²⁶Mg in the p1/2–s1/2–d5/2 shell model with a Gaussian force, spin 2

²⁶Mg is modelled as six protons and eight neutrons outside an inert ¹²C core, in the finite basis of the orbits 0p1/2, 1s1/2 and 0d5/2 at ε = 0, 3.1 and 3.9 MeV. They interact only through the force v exp(−r₁₂²/b²), for oscillator orbitals of length b, with v = −30, −30, 6 and 6 MeV in triplet-even, singlet-even, triplet-odd and singlet-odd states. Bound E, the lowest of the 253 levels with spin I = 2 and either parity.

Bounds are rounded outwards (lower ones down, upper ones up). Gaps come from the printed numbers.

Diagonal elements of the interaction V, in MeV:
p1/2–p1/2, J = 0, 1: −1.45, −2.48
p1/2–s1/2, J = 0, 1: −2.89, −1.78 (T = 0) and 0.42, −0.68 (T = 1)
p1/2–d5/2, J = 2, 3: −2.47, −2.10 (T = 0) and 0.25, −1.35 (T = 1)
s1/2–s1/2, J = 0, 1: −2.44, −2.44
s1/2–d5/2, J = 2, 3: −0.76, −2.32 (T = 0) and −1.28, 0.28 (T = 1)
d5/2–d5/2, J = 0…5: −2.31, −1.21, −0.68, −1.12, −0.30, −2.35
Between J = 0 pairs in p1/2, s1/2, d5/2, V ≈ [−1.45, −0.39, −1.75; −0.39, −2.44, −0.80; −1.75, −0.80, −2.31].

Average over all determinants of protons (p1/2)² (s1/2)² (d5/2)², neutrons (p1/2)² (s1/2)² (d5/2)⁴. Pair counts times means of the unrounded V, isospin 0 then 1, are 3·(−2.4805) + 3·(−1.4541) for p1/2–p1/2, 4·(−2.0599) + 12·(−0.4063) for p1/2–s1/2, 6·(−2.2524) + 18·(−0.6843) for p1/2–d5/2, 3·(−2.4413) + 3·(−2.4413) for s1/2–s1/2, 6·(−1.6679) + 18·(−0.3706) for s1/2–d5/2 and (14/3)·(−1.7791) + (31/3)·(−0.5611) for d5/2–d5/2. With Σε = 35.8, this centroid, taken without regard to spin, is −60.38.

H is the sum over 91 pairs of V + (ε₁ + ε₂)/13, whose lowest eigenvalues, with their (J, T), are at least −3.752 (0⁺, 1), −3.052 (1⁺, 0), −2.649 (0⁻, 0), −2.197 (3⁺, 0), −2.172 (2⁻, 0), −1.957 (1⁺, 0), −1.796 (3⁻, 0) and −1.753 (5⁺, 0). So E ≥ 91·(−3.752) ≥ −341.44. By Yang's bound one pair state holds at most 14·8/(2·20) = 14/5 pairs, so filling the multiplets gives E ≥ (42/5)·(−3.752) + (42/5)·(−3.052) + (14/5)·(−2.649) + (98/5)·(−2.197) + 14·(−2.172) + (42/5)·(−1.957) + (98/5)·(−1.796) + (49/5)·(−1.753) ≥ −206.86.

Minimizing ⟨H⟩ over two-body density matrices that obey necessary conditions gives a lower bound. Coupled to good angular momentum, the matrix has 30 entries, with ⟨I²⟩ = 6 (which fixes the spin only on average) and ⟨T²⟩ ≥ 2. D, Q and G require ⟨O†O⟩ ≥ 0 for O = aa, a†a† and a†a, and T1 and T2 require ⟨O†O + OO†⟩ ≥ 0 for a†a†a† and a†a†a, in blocks labelled by the rank, parity and isospin of O. Where a row's optimum clearly violates a block not yet imposed, one is named. The last row gives up isospin averaging, to fix exactly Z = 6 valence protons.
conditions | blocks, largest size | E ≥ | gap | violated eigenvalue | time
D | 16, 3 | −280.70 | 4145% | G(1⁺, 0): −13 | 20 ms
DQ | 32, 3 | −90.26 | 476% | G(1⁺, 0): −1.6 | 30 ms
DG | 36, 3 | −72.76 | 139% | Q(3⁺, 0): −0.27 | 40 ms
DQG | 52, 3 | −69.77 | 81% | T2(3/2⁺, 1/2): −0.18 | 50 ms
+T1 | 75, 8 | −69.67 | 79% | T2(3/2⁺, 1/2): −0.16 | 90 ms
+T2 | 102, 24 | −67.18 | 31% | – | 0.2 s
+sharp Z | 110, 48 | −66.65 | 21% | – | 0.9 s
From above, diagonalization in the better parity sector (509 states, 90 ms) gives −65.57. So −66.65 ≤ E ≤ −65.57 MeV, with the lower bound from the +sharp Z row, whose own certificate isn't printed. Gaps to that upper bound are shares of 5.19 MeV, the trial state's gain below the centroid.

In the trial state, the DQG certificate's squares make up its gap of 4.20 MeV (G 82%, Q 18%). Of its 20 G blocks, these matter most. Listed, from unrounded values, are the lowest eigenvalue at the DQ optimum, the MeV lost if the block is dropped, its squares' value in the trial state, and the main transitions in its leading square.
block | eigenvalue | loss | value | transitions
(3⁺, 0) | −0.92 | 1.7 | 0.83 | 44% d5/2→s1/2, 38% d5/2→d5/2, 18% s1/2→d5/2
(1⁺, 0) | −1.65 | 0.75 | 0.18 | 98% p1/2→p1/2
(1⁺, 1) | −0.54 | 0.56 | 1.30 | 50% s1/2→s1/2, 35% d5/2→d5/2, 15% p1/2→p1/2
(3⁻, 0) | −0.44 | 0.21 | 0.24 | 93% d5/2→p1/2, 7% p1/2→d5/2
(3⁺, 1) | −0.06 | 0.13 | 0.61 | 49% d5/2→d5/2, 38% d5/2→s1/2, 13% s1/2→d5/2
(5⁺, 0) | −0.48 | 0.059 | 0.24 | 100% d5/2→d5/2
(1⁻, 0) | −0.79 | 0.014 | 0.03 | 90% s1/2→p1/2, 10% p1/2→s1/2
(2⁻, 0) | −0.44 | 0.0085 | 0.02 | 96% d5/2→p1/2, 4% p1/2→d5/2

The orbits' occupations (uncertified), and the number of pairs in the fullest J = 0 isotriplet:
optimum | p1/2 | s1/2 | d5/2 | pairs
DQ | 3.58 | 2.35 | 8.06 | 11.00
DQG | 3.90 | 3.10 | 7.00 | 3.43
+T1 | 3.87 | 3.09 | 7.03 | 3.46
+T2 | 3.92 | 3.50 | 6.58 | 3.09
diagonalization | 3.96 | 3.39 | 6.65 | 2.98

The lowest level of each of these spins, with the same H, has these two lower bounds and upper bound:
I | DQG | +T2, proton number fixed exactly | E ≤
0 | −70.03 | −66.99 | −66.75
2 | −69.77 | −66.65 | −65.57
4 | −69.00 | −65.66 | −64.38
6 | −67.59 | −63.89 | −62.58
8 | −65.40 | −61.11 | −60.99
Above the I = 0 level, I = 2 lies at 0.10 to 1.42, I = 4 lies at 1.09 to 2.61 and I = 6 lies at 2.86 to 4.41 MeV, and I = 8 lies above it too. A mixture of the I = 0 and 8 trial states has the same ⟨I²⟩ as I = 2 and an energy of at most −66.27, so no further positivity condition could lift that spin's bound above that energy.